Sturmian bounds for LiH₅⁷⁺ as a centred square pyramid

Nucleus 1 (charge 3) is at (0,0,0); nuclei 2–5 (charge 1) are at height z = 0, 1.5 from the z axis, at azimuths 0°, 90°, 180° and 270°; nucleus 6 (charge 1) is at (0,0,0.9). They are held fixed. An electron in ℝ³, at distances r₁, …, r₆ from them, has H = −½Δ − 3/r₁ − 1/r₂ − … − 1/r₆ in atomic units. We enclose its ground energy E.

Bounds are rounded outwards (lower ones down, upper ones up), and the ratios Mv/v up for E's lower bound and down for its upper one. Gaps and percentages of −E come from the printed bounds.

The point group C₄v makes the sites within {2–5} equivalent. The table gives the distances Rᵢⱼ, the potential of the other charges Zⱼ, and ⟨H⟩ (rounded up) in each nucleus's own 1s orbital. Distances, overlaps and matrices are shown rounded, but used unrounded.
site | to 1 | to 2 | to 3 | to 4 | to 5 | to 6 | Σ Zⱼ/Rᵢⱼ | 1s energy
1 | 0 | 1.5 | 1.5 | 1.5 | 1.5 | 0.9 | 3.78 | −8.25
2 | 1.5 | 0 | 2.12 | 3 | 2.12 | 1.75 | 3.85 | −4.00
6 | 0.9 | 1.75 | 1.75 | 1.75 | 1.75 | 0 | 5.62 | −4.88
Site 1 gives E ≤ −8.25, and merging all 8 units of charge gives E ≥ −32.

In the inner product of −½Δ + k²/2, k/rᵢ = Σₙ Pᵢₙ/n, where Pᵢₙ projects on the n² Sturmians of shell n about site i (hydrogen orbitals, all with exponent k). So H ≥ −k²/2 exactly when K = Σ ZᵢPᵢₙ/n is at most k (Birman–Schwinger). Past shell N, replacing 1/n by 1/(N+1) raises K and gives a lower bound on E, while replacing it by 0 gives an upper bound. As Σₙ Pᵢₙ = 1, either leaves a finite matrix.

For N = 1, K ≤ 4 + ½Σ ZᵢPᵢ₁, and that sum's nonzero eigenvalues are those of Mᵢⱼ = S(Rᵢⱼ)Zⱼ, with the overlap S(R) = (1+kR)e^(−kR). For a positive v, the top one lies between the least and greatest (Mv)ᵢ/vᵢ (Collatz–Wielandt). At k = 5.6, S(0.9) = 0.039, S(1.5) = 0.0021, S(1.75) = 0.00060 and the rest are under 0.0005. Here are M, with its columns summed over equivalent sites, and a v:
M | 1 | 2–5 | 6 | v | Mv/v
1 | 3 | 0.008 | 0.039 | 1 | 3.048
2 | 0.006 | 1.000 | 0.001 | 1 | 1.008
6 | 0.117 | 0.002 | 1 | 1 | 1.120
So K ≤ 4 + 3.048/2 ≤ 5.6, and E ≥ −15.68.
For the upper bound, K ≥ Σ ZᵢPᵢ₁. At k = 3.05, S(0.9) = 0.241, S(1.5) = 0.057, S(1.75) = 0.031, S(2.12) = 0.012 and S(3) = 0.0011. Here are M, with its columns summed over equivalent sites, and a v:
M | 1 | 2–5 | 6 | v | Mv/v
1 | 3 | 0.230 | 0.241 | 3 | 3.080
2 | 0.172 | 1.024 | 0.031 | 0 | –
6 | 0.722 | 0.122 | 1 | 1 | 3.165
So K reaches 3.080 ≥ 3.05, and E ≤ −4.65125.

More shells, with k tuned, give these bounds in interval arithmetic. Only functions invariant under C₄v are needed, as the ground state is positive.
N | functions | tail 8/(N+1) | lower | upper | gap/(−E) | time
1 | 3 | 4 | −15.2 | −4.7 | 127% | 20 ms
2 | 10 | 8/3 | −11.0 | −5.5 | 66% | 20 ms
3 | 22 | 2 | −9.42 | −6.54 | 35% | 20 ms
4 | 40 | 8/5 | −8.81 | −7.37 | 17% | 30 ms
6 | 104 | 8/7 | −8.47 | −8.02 | 5.4% | 50 ms
8 | 212 | 8/9 | −8.38 | −8.16 | 2.7% | 80 ms
12 | 612 | 8/13 | −8.323 | −8.248 | 0.91% | 0.6 s
16 | 1336 | 8/17 | −8.308 | −8.271 | 0.45% | 2.8 s
18 | 1850 | 8/19 | −8.304 | −8.276 | 0.34% | 6.3 s
From N = 12 to 18 the gap falls like N^−2.4. The upper bound passes site 1's −8.25 by N = 16. An uncertified Ritz calculation in 303 Gaussians gives −8.293.

A cut only misprices the weight beyond it. Here, uncertified, are the N = 18 trial state's weights ⟨Pᵢₙ⟩ in percent, the Gaussians' ⟨1/rᵢ⟩ = −∂E/∂Zᵢ, and the same derivative of the N = 2 lower bound.
site | n=1 | 2 | 3 | 4 | 5 | 6 | n>6 | ⟨1/rᵢ⟩ | at N=2
1 | 90.2 | 9.2 | 0.5 | <0.1 | 0.1 | <0.1 | <0.1 | 3.00 | 4.56
2 | 0.2 | 2.2 | 12.3 | 28.3 | 24.4 | 9.5 | 23.1 | 0.666 | 1.52
6 | 6.3 | 25.7 | 36.6 | 14.3 | 5.4 | 3.0 | 8.7 | 1.17 | 1.63
So ⟨−½Δ⟩ ≈ −8.293 + 3×3.00 + 4×0.666 + 1.17 ≈ 4.5. Cutting only some sites from 12 shells to 2 drops the lower bound from −8.323 to −10.56 for {2–5} (27% of −E), −8.490 for {6} (2.0%) and −8.324 for {1} (0.012%).

Changing the charge of {6}, at N = 12:
charge | E
0.25 | [−7.473, −7.397]
0.5 | [−7.751, −7.675]
0.75 | [−8.034, −7.958]
1 | [−8.323, −8.248]
1.25 | [−8.618, −8.544]
1.5 | [−8.923, −8.849]
E is concave in it, with slope −⟨1/r₆⟩. So the chords from 1 to 0.25 and 1.5 prove 1.0 ≤ ⟨1/r₆⟩ ≤ 1.35.